The vertical singlet–triplet gap of 2H-1,2,3-triazole, by partitioning

2H-1,2,3-Triazole, C₂H₃N₃, is the planar ring N–NH–N–CH–CH, numbered 1 to 5 in that order. The ring atoms lie on a circle in the yz plane, with z pointing from its centre to N2 and numbers increasing from +z towards +y, and outside bonds are radial. Its bonds, and their symmetric copies, are N1–N2 = 1.32, N3–C4 = 1.32, C4–C5 = 1.43, N–H = 1.01 and C–H = 1.09 Å. Ĥ is the Coulomb Hamiltonian of 6 π electrons (30 more are frozen) in 5 orbitals: π₁² π₂² π₃² of Hartree–Fock (RHF) in cc-pVDZ, and the 2 virtual π combinations closest to the STO-3G space. Its rounded integrals define a finite-basis problem, not the continuum one. Energies are in mEh, with totals counted from E(RHF) = −240.788 Eh. The Fock levels are π₁ −646 (44% on N2), π₂ −393 (38% each on N1 and N3), π₃ −379 (35% on N2), π₄ 231 (30% each on N1 and N3) and π₅ 325 (38% each on C4 and C5). Percentages are uncertified weights of orbitals on atoms and, below, of vectors in excitations i → a of the RHF determinant (only the largest are listed). The active orbitals are then relaxed to minimize the mean energy of the two states below (CASSCF), and keep their names.

Bound G = E(triplet) − E(singlet) between the lowest states of each spin in these orbitals (labels in C₂v), from growing sets of perturbatively selected configurations. Bounds are rounded outwards. Widths are taken from the printed bounds; other table entries, intermediate steps and diagnostics use unrounded values.

As an exception, the bounds on G come from the printed bounds on the two energies. The Ritz bound U is rounded up.

Each set starts from the heaviest configuration in its spin's lowest state, as found by an untimed diagonalization. The kept configurations give a Ritz bound U, with residual r. Replacing Ĥ's block among the others by anything smaller gives a lower bound, as a small Schur complement. Two choices are a flat floor q, and a scaled diagonal U + κ(D − U), with D each configuration's mean energy. The best q and κ are found from that whole block, and proved by Cholesky factorizations. For small r, the scaled bound is usually about U − e₂/κ, where e₂ = Σr²/(D − U) is the second-order correction.

The singlet (28 ¹A₁ states) starts from RHF's occupations. Its largest second-order terms are 16.8 (π₂² → π₄²), 12.1 (π₂ π₃ → π₄ π₅) and 7.35 (π₃² → π₄²). With a residual norm of 215.94 and q = 198, the flat bound is 100.39 − √(97.61² + 215.94²) ≈ −136.6.
kept | ms | U | ‖r‖ | q | flat bound | e₂ | κ | scaled bound | state that limits κ
1 | 5 | 2.8 | 216 | 198 | −136.6 | 59.9 | 0.36 | −113.7 | 33% π₃ → π₄
2 | 4 | −13.5 | 193 | 208 | −126.3 | 43.3 | 0.40 | −100.0 | 41% π₃ → π₄
4 | 4 | −26.7 | 166 | 262 | −103.4 | 29.2 | 0.53 | −77.1 | 34% π₃ → π₄
6 | 4 | −35.5 | 145 | 268 | −100.7 | 22.4 | 0.56 | −75.4 | 43% π₃ → π₄
9 | 4 | −49.1 | 98.4 | 288 | −79.6 | 7.89 | 0.63 | −62.3 | 55% π₃ → π₄
13 | 5 | −55.8 | 48.9 | 320 | −63.5 | 1.56 | 0.72 | −58.2 | 44% π₃ → π₄
With 9 kept, the scaled bound is 4.6 under the uncertified −57.655, and the flat one 22. Plain U − e₂ is no bound: with 1 kept it gives −57.1, above that −57.655.

The triplet (24 ³B₂ states) starts from π₂ → π₄. Its largest second-order terms are 13.8 (π₃ → π₅), 13.3 (π₁ → π₅) and 8.35 (π₂² → π₄ π₅). With a residual norm of 179.11 and q = 217, the flat bound is 202.25 − √(14.75² + 179.11²) ≈ 22.5.
kept | ms | U | ‖r‖ | q | flat bound | e₂ | κ | scaled bound | state that limits κ
1 | 4 | 187.5 | 179 | 217 | 22.5 | 70.1 | 0.14 | 42.9 | 71% π₃ → π₅
2 | 3 | 175.2 | 182 | 390 | 69.7 | 57.0 | 0.44 | 81.6 | 22% π₂² → π₄ π₅
3 | 3 | 157.5 | 157 | 426 | 85.0 | 32.4 | 0.51 | 101.9 | 24% π₂ π₃ → π₄²
5 | 3 | 140.1 | 114 | 449 | 99.4 | 15.7 | 0.59 | 111.6 | 24% π₂² → π₄ π₅
9 | 4 | 133.7 | 92.8 | 476 | 106.7 | 11.4 | 0.67 | 114.3 | 32% π₂ π₃ → π₄²
11 | 4 | 128.8 | 82.2 | 480 | 106.9 | 7.68 | 0.67 | 115.3 | 33% π₂ π₃ → π₄²
With 9 kept, the scaled bound is 5.5 under the uncertified 119.761, and the flat one 13. Plain U − e₂ is no bound: with 3 kept it gives 125.1, above that 119.761. Ignoring the signs outside the kept 9, as Gershgorin's discs do, would cut κ from 0.67 to 0.42.

Factorizations show that no other symmetry of either spin in this space falls below its bound. Row by row, with the better lower bound, G lies in [40.1, 301.2], [95.1, 275.2], [128.6, 234.6], [147.1, 215.5], [163.4, 196.0] and [171.1, 187.0]. The last is [4.65, 5.09] eV, with a width of 9.0% of the uncertified |G| = 177.4 mEh. In this space the singlet is lower, as row 1 is the first to show.